Li₃Be¹²⁺ as an irregular planar cluster: a lower bound from the local energy of a combination of Slater functions

An electron moves around these fixed nuclei, with positions (x, y, z) in bohr:
  1: charge 4 at (−0.46, −0.03, 0)
  2: charge 3 at (0.17, −0.16, 0)
  3: charge 3 at (0.27, 0.34, 0)
  4: charge 3 at (0.66, −0.11, 0)
E is the ground-state energy. In atomic units, without the constant repulsion between the nuclei, H = −∇²/2 + V, where V is the sum over the nuclei of −(charge)/(distance from the nucleus). Write Δ for ∇².
A variational calculation with many Gaussians gives E ≈ −23.25 (computed). The task is to prove a lower bound without a basis set.

Terms that are alike share a coefficient, and are written as sums:
  Σ is over all the nuclei
  Σ_A is over nucleus 1
  Σ_B is over nucleus 2
  Σ_C is over nucleus 3
  Σ_D is over nucleus 4
  Σ_K is over the pair (2, 3), 0.51 apart
  Σ_L is over the pair (2, 4), 0.49 apart
  Σ_M is over the pair (3, 4), 0.60 apart
  Σ_N is over the pair (1, 2), 0.64 apart
  Σ_O is over the pair (1, 3), 0.82 apart
  Σ_T is over the triple (2, 3, 4)
  Σ_U is over the triple (1, 2, 3)
Inside a sum, a, b and d are the electron's distances from the first, second and third nucleus. So |∇a| = 1 and Δa = 2/a, and c = ∇a·∇b is the cosine of the angle between the directions to the two nuclei. Also r² = x² + y² + z².

For a positive function P, which may have cusps but no kink across a surface, the local energy of φ = P is
  W = Hφ/φ = V − ΔP/(2P).
For any state ψ, integration by parts gives ⟨ψ|H − W|ψ⟩ = ∫|∇ψ − ψ∇φ/φ|²/2 ≥ 0, so E ≥ inf W (Barta's inequality). If P is a linear combination of fixed functions, W ≥ a given bound is one linear constraint on the coefficients for each point, so the best bound comes from linear programs, and needs no integrals. Only a few constraints are active. Adding a multiple of f to P changes W at the rate ((V − W)f − Δf/2)/P. The sum of these rates, weighted by the active constraints' Lagrange multipliers, is the rate at which the best bound starts to change, so it gives the coefficient's sign. The exception is an f that outgrows P far away, as a negative coefficient would then make P negative. Limits are for ε → 0⁺. Where W diverges, the constraint is that its leading coefficient is not negative, and the rates are those of that coefficient. The rates use the printed coefficients. Multipliers and optimized values are only computed. The multipliers add up to 1, apart from those where W diverges, and negligible ones are left out. “Proved” means that P > 0 and W ≥ the bound were verified for all configurations by interval arithmetic on boxes, with 1/r as a coordinate far away, and with each pole bounded through its coefficient. Proved bounds are rounded down, and the gaps and their percentages come from the bounds and E as printed.

Far away, W tends to −k²/2 if P falls off as exp(−kr), so the bound can only approach E if k ≤ √(−2E) ≈ 6.82. Start with equal orbitals on all the nuclei, P = Σ(exp(−6.1a)). At a nucleus, W has a pole with coefficient 6.1/P minus the charge. For one nucleus of each kind:
  nucleus 1: P ≈ 1.028, coefficient 1.934
  nucleus 2: P ≈ 1.114, coefficient 2.476
  nucleus 3: P ≈ 1.078, coefficient 2.659
  nucleus 4: P ≈ 1.077, coefficient 2.664
No pole is negative, and E ≥ −32.9 is proved, which leaves a gap of 9.7 to the computed E. W is lowest at (0.36, 0.05, 0), 0.28 from nucleus 2, which is constraint (1).

Each new term comes from a scan of simple ones, with exponents and constants sized from the variational calculation. Every candidate in turn is added, with all the coefficients roughly optimized, and is set aside if that fails or makes them very large. One of the rest is picked by how close its bound comes to the computed E, with a penalty for a long formula. The other candidates shown are sampled afterwards, favouring those that gain, but leaving out any that beat it or nearly tie. Pairs of the candidates shown are tried too, though some may be skipped. A pair is kept only if it looks clearly better than those tried that include the term picked and have no tiny coefficient. The search also tries dropping a term that it added earlier. These tries are reported only when they are adopted.

Round 1. About 180 candidates are tried for a term βf, including these:
  f = Σ_O(exp(−3.05a − 3.05b)), Δf = Σ_O((−6.1/a − 6.1/b + 18.605(1 + c)) exp(−3.05a − 3.05b)).
  f = Σ_K((a + b) exp(−3.05a − 3.05b)), Δf = Σ_K((2/a − 6.1(a + b)/a + 2/b − 6.1(a + b)/b − 12.2(1 + c) + 18.605(1 + c)(a + b)) exp(−3.05a − 3.05b)). It outgrows P far away, so β ≥ 0.
  f = Σ_B(a² exp(−20a)), Δf = Σ_B((6 − 120a + 400a²) exp(−20a)).
  f = Σ_K((a − b) exp(−6.1a)), Δf = Σ_K((2/a − 12.2(a − b)/a − 2/b + 12.2(c − 1) + 37.21(a − b)) exp(−6.1a)).
  f = Σ_B(a² exp(−10a)), Δf = Σ_B((6 − 60a + 100a²) exp(−10a)).
  f = Σ_L((b² − a²) exp(−10b)), Δf = Σ_L((20a²/b − 60b − 100a² + 40ac + 100b²) exp(−10b)).
With all the coefficients optimized again:
  f | rate at (1) | best β | bound
  Σ_O(exp(−3.05a − 3.05b)) | 0.088 | no gain (meaning under about 1% of what is left to gain)
  Σ_K((a + b) exp(−3.05a − 3.05b)) | 1.8 | 6.5 | −29.3
  Σ_B(a² exp(−20a)) | −0.016 | −41 | −32.3
  Σ_K((a − b) exp(−6.1a)) | 3.4 | 1.0 | −30.8
  Σ_B(a² exp(−10a)) | 0.17 | 29 | −30.5
  Σ_L((b² − a²) exp(−10b)) | 0.53 | 0.90 | −32.5
Keep Σ_K((a + b) exp(−3.05a − 3.05b)), so that P = Σ(exp(−6.1a)) + β Σ_K((a + b) exp(−3.05a − 3.05b)).
With β = 6, E ≥ −29.4 is proved, which leaves a gap of 6.2.
At the optimum, the active constraints are:
  (1) (−0.235, −0.045, 0), 0.23 from nucleus 1: multiplier 0.64
  (2) (0.23, 0.04, 0), 0.21 from nucleus 2: multiplier 0.36

Round 2. About 180 candidates are tried for a term γf, including these:
  f = x² exp(−6.1√(0.1 + r²))/(0.1 + r²), Δf = (2/(0.1 + r²) − 42.7x²/((0.1 + r²)√(0.1 + r²)) − 14x²/(0.1 + r²)² + 37.21r²x²/(0.1 + r²)² + 30.5r²x²/((0.1 + r²)²√(0.1 + r²)) + 8r²x²/(0.1 + r²)³) exp(−6.1√(0.1 + r²)).
  f = Σ_N(ab exp(−3.05a − 3.05b)), Δf = Σ_N((2a/b + 2b/a − 6.1a(2 + c) − 6.1b(2 + c) + 2c + 18.605ab(1 + c)) exp(−3.05a − 3.05b)). It outgrows P far away, so γ ≥ 0.
  f = Σ_C(a³ exp(−6.1a)), Δf = Σ_C((12a − 48.8a² + 37.21a³) exp(−6.1a)). It outgrows P far away, so γ ≥ 0.
  f = Σ_L(exp(−6.1a)/(1 + b)), Δf = Σ_L((−12.2/(a(1 + b)) + 37.21/(1 + b) − 2/(b(1 + b)²) + 12.2c/(1 + b)² + 2/(1 + b)³) exp(−6.1a)).
  f = Σ_N(b exp(−6.1a)), Δf = Σ_N((2/b − 12.2b/a + 37.21b − 12.2c) exp(−6.1a)).
  f = Σ_O((a + b) exp(−3.05a − 3.05b)), Δf = Σ_O((2/a − 6.1(a + b)/a + 2/b − 6.1(a + b)/b − 12.2(1 + c) + 18.605(1 + c)(a + b)) exp(−3.05a − 3.05b)).
With all the coefficients optimized again:
  f | rates at (1), (2) | weighted sum | best γ | bound
  x² exp(−6.1√(0.1 + r²))/(0.1 + r²) | 2.4, 1.2 | 2.0 | 1.7 | −28.2
  Σ_N(ab exp(−3.05a − 3.05b)) | 0.050, −0.020 | 0.025 | no gain
  Σ_C(a³ exp(−6.1a)) | 0.011, −0.041 | −0.0077 | no gain
  Σ_L(exp(−6.1a)/(1 + b)) | −0.71, 0.69 | −0.21 | no gain
  Σ_N(b exp(−6.1a)) | −2.6, −0.076 | −1.7 | −0.25 | −29.1
  Σ_O((a + b) exp(−3.05a − 3.05b)) | 0.73, −0.0020 | 0.47 | 0.26 | −29.2
Keep x² exp(−6.1√(0.1 + r²))/(0.1 + r²), so that P = Σ(exp(−6.1a)) + β Σ_K((a + b) exp(−3.05a − 3.05b)) + γx² exp(−6.1√(0.1 + r²))/(0.1 + r²).
With γ = 2 and β = 8, E ≥ −28.3 is proved, which leaves a gap of 5.1.
At the optimum, the active constraints are:
  (1) (0.479, −0.079, 0), 0.18 from nucleus 4: multiplier 0.93
  (2) (−0.01, 0, 0), 0.24 from nucleus 2: multiplier 0.07

Round 3. About 180 candidates are tried for a term δf, including these:
  f = Σ_M(exp(−3.05a − 6.1b)), Δf = Σ_M((−6.1/a − 12.2/b + 9.3025(5 + 4c)) exp(−3.05a − 6.1b)).
  f = Σ_L(ab exp(−10a − 10b)), Δf = Σ_L((2a/b + 2b/a − 20a(2 + c) − 20b(2 + c) + 2c + 200ab(1 + c)) exp(−10a − 10b)).
  f = Σ_T(exp(−2.1a − 2.1b − 2.1d)).
  f = Σ_C(exp(−6.1a)/(1 + a)), Δf = Σ_C((−12.2/(a(1 + a)) + 37.21/(1 + a) − 2/(a(1 + a)²) + 12.2/(1 + a)² + 2/(1 + a)³) exp(−6.1a)).
  f = Σ_M((a + b)² exp(−3.05a − 3.05b)), Δf = Σ_M((4(a + b)/a − 6.1(a + b)²/a + 4(a + b)/b − 6.1(a + b)²/b + 4(1 + c) − 24.4(1 + c)(a + b) + 18.605(1 + c)(a + b)²) exp(−3.05a − 3.05b)). It outgrows P far away, so δ ≥ 0.
With all the coefficients optimized again:
  f | rates at (1), (2) | weighted sum | best δ | bound
  Σ_M(exp(−3.05a − 6.1b)) | 1.3, −0.082 | 1.2 | 0.51 | −27.7
  Σ_L(ab exp(−10a − 10b)) | 0.018, −0.00083 | 0.017 | 130 | −27.6
  Σ_T(exp(−2.1a − 2.1b − 2.1d)) | 1.5, −0.0075 | 1.4 | 0.69 | −27.4
  Σ_C(exp(−6.1a)/(1 + a)) | −0.58, −0.54 | −0.58 | −0.36 | −28.0
  Σ_M((a + b)² exp(−3.05a − 3.05b)) | −0.32, 0.016 | −0.30 | no gain
Keep Σ_T(exp(−2.1a − 2.1b − 2.1d)), so that P = Σ(exp(−6.1a)) + β Σ_K((a + b) exp(−3.05a − 3.05b)) + γx² exp(−6.1√(0.1 + r²))/(0.1 + r²) + δ Σ_T(exp(−2.1a − 2.1b − 2.1d)).
With δ = 0.7, γ = 1.4 and β = 8, E ≥ −27.5 is proved, which leaves a gap of 4.3.
At the optimum, the active constraints are:
  (1) (−0.02, −0.01, 0), 0.24 from nucleus 2: multiplier 0.47
  (2) (−0.28, −0.08, 0), 0.19 from nucleus 1: multiplier 0.34
  (3) (0.2, −0.03, 0), 0.13 from nucleus 2: multiplier 0.19

Round 4. So far k = 6.1. Try other values in P = Σ(exp(−ka)) + β Σ_K((a + b) exp(−0.5ka − 0.5kb)) + γx² exp(−k√(0.1 + r²))/(0.1 + r²) + δ Σ_T(exp(−ka/3 − kb/3 − kd/3)), with k/3 rounded up to two digits, optimizing the coefficients for each:
  k = 4.9: −28.04
  k = 5.4: −27.83
  k = 5.9: −27.51
  k = 6.1: −27.36
  k = 6.4: −27.38
  k = 6.8: −27.65
So k stays at 6.1.

Round 5. About 180 candidates are tried for a term ηf, including these:
  f = Σ_N(b² exp(−6.1a)), Δf = Σ_N((6 − 12.2b²/a + 37.21b² − 24.4bc) exp(−6.1a)). It outgrows P far away, so η ≥ 0.
  f = Σ_U(exp(−2.1a − 2.1b − 2.1d)).
  f = exp(−10√(0.3 + r²)), Δf = (100r²/(0.3 + r²) + 10r²/((0.3 + r²)√(0.3 + r²)) − 30/√(0.3 + r²)) exp(−10√(0.3 + r²)).
  f = Σ_A(a exp(−10a)), Δf = Σ_A((2/a − 40 + 100a) exp(−10a)).
  f = Σ_M((a − b) exp(−6.1a)), Δf = Σ_M((2/a − 12.2(a − b)/a − 2/b + 12.2(c − 1) + 37.21(a − b)) exp(−6.1a)).
  f = y² exp(−10√(0.1 + r²)), Δf = (2 + 100r²y²/(0.1 + r²) + 10r²y²/((0.1 + r²)√(0.1 + r²)) − 70y²/√(0.1 + r²)) exp(−10√(0.1 + r²)).
  f = Σ_M(exp(−3.05a − 6.1b)).
With all the coefficients optimized again:
  f | rates at (1), (2), (3) | weighted sum | best η | bound
  Σ_N(b² exp(−6.1a)) | −0.37, −3.2, −0.034 | −1.3 | no gain
  Σ_U(exp(−2.1a − 2.1b − 2.1d)) | 1.1, 0.67, 0.34 | 0.81 | 7.4 | −25.4
  exp(−10√(0.3 + r²)) | 0.086, 0.0088, 0.0055 | 0.044 | 66 | −25.8
  Σ_A(a exp(−10a)) | −0.073, 0.80, −0.021 | 0.23 | 1.3 | −27.2
  Σ_M((a − b) exp(−6.1a)) | 0.26, 0.11, 0.44 | 0.24 | 0.42 | −27.3
  y² exp(−10√(0.1 + r²)) | −0.039, −0.013, −0.014 | −0.025 | −13 | −27.1
  Σ_M(exp(−3.05a − 6.1b)) | −0.078, −0.019, −0.21 | −0.083 | no gain
Keep Σ_U(exp(−2.1a − 2.1b − 2.1d)), so that P = Σ(exp(−6.1a)) + β Σ_K((a + b) exp(−3.05a − 3.05b)) + γx² exp(−6.1√(0.1 + r²))/(0.1 + r²) + δ Σ_T(exp(−2.1a − 2.1b − 2.1d)) + η Σ_U(exp(−2.1a − 2.1b − 2.1d)).
With η = 7, δ = 5.3, γ = 2 and β = 5.7, E ≥ −25.4 is proved, which leaves a gap of 2.2.
At the optimum, the active constraints are:
  (1) (0.48, −0.31, 0), 0.27 from nucleus 4: multiplier 0.4
  (2) (−0.04, −0.34, 0), 0.28 from nucleus 2: multiplier 0.33
  (3) (−0.37, −0.23, 0), 0.22 from nucleus 1: multiplier 0.27

Round 6. About 180 candidates are tried for a term ζf, including these:
  f = Σ_A(exp(−10a)), Δf = Σ_A((100 − 20/a) exp(−10a)).
  f = y exp(−6.1√(0.1 + r²))/(0.1 + r²), Δf = (−30.5y/((0.1 + r²)√(0.1 + r²)) − 10y/(0.1 + r²)² + 37.21r²y/(0.1 + r²)² + 30.5r²y/((0.1 + r²)²√(0.1 + r²)) + 8r²y/(0.1 + r²)³) exp(−6.1√(0.1 + r²)).
  f = Σ_O(exp(−6.1a)/(1 + b)), Δf = Σ_O((−12.2/(a(1 + b)) + 37.21/(1 + b) − 2/(b(1 + b)²) + 12.2c/(1 + b)² + 2/(1 + b)³) exp(−6.1a)).
  f = x exp(−6.1√(0.3 + r²))/(0.3 + r²), Δf = (−30.5x/((0.3 + r²)√(0.3 + r²)) − 10x/(0.3 + r²)² + 37.21r²x/(0.3 + r²)² + 30.5r²x/((0.3 + r²)²√(0.3 + r²)) + 8r²x/(0.3 + r²)³) exp(−6.1√(0.3 + r²)).
  f = y exp(−6.1√(0.3 + r²))/(0.3 + r²), Δf = (−30.5y/((0.3 + r²)√(0.3 + r²)) − 10y/(0.3 + r²)² + 37.21r²y/(0.3 + r²)² + 30.5r²y/((0.3 + r²)²√(0.3 + r²)) + 8r²y/(0.3 + r²)³) exp(−6.1√(0.3 + r²)).
  f = Σ_K(exp(−6.1b)/(0.3 + a)), Δf = Σ_K((−12.2/(b(0.3 + a)) + 37.21/(0.3 + a) − 2/(a(0.3 + a)²) + 12.2c/(0.3 + a)² + 2/(0.3 + a)³) exp(−6.1b)).
With all the coefficients optimized again:
  f | rates at (1), (2), (3) | weighted sum | best ζ | bound
  Σ_A(exp(−10a)) | −0.0022, −0.19, −1.4 | −0.44 | −0.13 | −25.34
  y exp(−6.1√(0.1 + r²))/(0.1 + r²) | 0.092, −1.7, −0.043 | −0.54 | −0.29 | −25.26
  Σ_O(exp(−6.1a)/(1 + b)) | −0.024, −0.22, 0.75 | 0.12 | 0.46 | −25.35
  x exp(−6.1√(0.3 + r²))/(0.3 + r²) | 0.0071, −0.041, −0.12 | −0.043 | −5.4 | −25.21
  y exp(−6.1√(0.3 + r²))/(0.3 + r²) | −0.0046, −0.35, −0.077 | −0.14 | −3.8 | −25.03
  Σ_K(exp(−6.1b)/(0.3 + a)) | −0.39, −0.36, −0.19 | −0.33 | −0.21 | −25.31
Keep y exp(−6.1√(0.3 + r²))/(0.3 + r²), so that P = Σ(exp(−6.1a)) + β Σ_K((a + b) exp(−3.05a − 3.05b)) + γx² exp(−6.1√(0.1 + r²))/(0.1 + r²) + δ Σ_T(exp(−2.1a − 2.1b − 2.1d)) + η Σ_U(exp(−2.1a − 2.1b − 2.1d)) + ζy exp(−6.1√(0.3 + r²))/(0.3 + r²).
With ζ = −4, η = 6, δ = 7, γ = 1.8 and β = 4, E ≥ −25.07 is proved, which leaves a gap of 1.8.

Round 7. About 180 candidates are tried for a term κf, including these:
  f = Σ_O((a + b) exp(−3.05a − 3.05b)).
  f = Σ_K(exp(−3.05a − 3.05b)), Δf = Σ_K((−6.1/a − 6.1/b + 18.605(1 + c)) exp(−3.05a − 3.05b)).
  f = Σ_N(exp(−3.05a − 3.05b)/(a + b)), Δf = Σ_N((−6.1/(a(a + b)) − 6.1/(b(a + b)) + 18.605(1 + c)/(a + b) − 2/(a(a + b)²) − 2/(b(a + b)²) + 12.2(1 + c)/(a + b)² + 4(1 + c)/(a + b)³) exp(−3.05a − 3.05b)).
  f = Σ_L(exp(−3.05a − 3.05b)), Δf = Σ_L((−6.1/a − 6.1/b + 18.605(1 + c)) exp(−3.05a − 3.05b)).
  f = Σ_N((b − a) exp(−6.1b)), Δf = Σ_N((−2/a + 2/b − 12.2(b − a)/b + 12.2(c − 1) + 37.21(b − a)) exp(−6.1b)).
  f = Σ_M(exp(−1.22a − 4.88b)), Δf = Σ_M((−2.44/a − 9.76/b + 1.4884(17 + 8c)) exp(−1.22a − 4.88b)).
  f = Σ_D(exp(−6.1a)/(0.3 + a)), Δf = Σ_D((−12.2/(a(0.3 + a)) + 37.21/(0.3 + a) − 2/(a(0.3 + a)²) + 12.2/(0.3 + a)² + 2/(0.3 + a)³) exp(−6.1a)).
With all the coefficients optimized again:
  f | best κ | bound
  Σ_O((a + b) exp(−3.05a − 3.05b)) | no gain
  Σ_K(exp(−3.05a − 3.05b)) | −1.9 | −24.77
  Σ_N(exp(−3.05a − 3.05b)/(a + b)) | 0.34 | −24.97
  Σ_L(exp(−3.05a − 3.05b)) | 1.0 | −24.52
  Σ_N((b − a) exp(−6.1b)) | no gain
  Σ_M(exp(−1.22a − 4.88b)) | no gain
  Σ_D(exp(−6.1a)/(0.3 + a)) | −0.071 | −24.94
Keep Σ_L(exp(−3.05a − 3.05b)), so that P = Σ(exp(−6.1a)) + β Σ_K((a + b) exp(−3.05a − 3.05b)) + γx² exp(−6.1√(0.1 + r²))/(0.1 + r²) + δ Σ_T(exp(−2.1a − 2.1b − 2.1d)) + η Σ_U(exp(−2.1a − 2.1b − 2.1d)) + ζy exp(−6.1√(0.3 + r²))/(0.3 + r²) + κ Σ_L(exp(−3.05a − 3.05b)).
With κ = 1, ζ = −4, η = 8, δ = 3.5, γ = 2.6 and β = 3.3, E ≥ −24.55 is proved, which leaves a gap of 1.3.

In all, P = Σ(exp(−6.1a)) + 3.3 Σ_K((a + b) exp(−3.05a − 3.05b)) + 2.6x² exp(−6.1√(0.1 + r²))/(0.1 + r²) + 3.5 Σ_T(exp(−2.1a − 2.1b − 2.1d)) + 8 Σ_U(exp(−2.1a − 2.1b − 2.1d)) − 4y exp(−6.1√(0.3 + r²))/(0.3 + r²) + Σ_L(exp(−3.05a − 3.05b))
gives E ≥ −24.55. The gap is 5.6% of the binding energy, −E.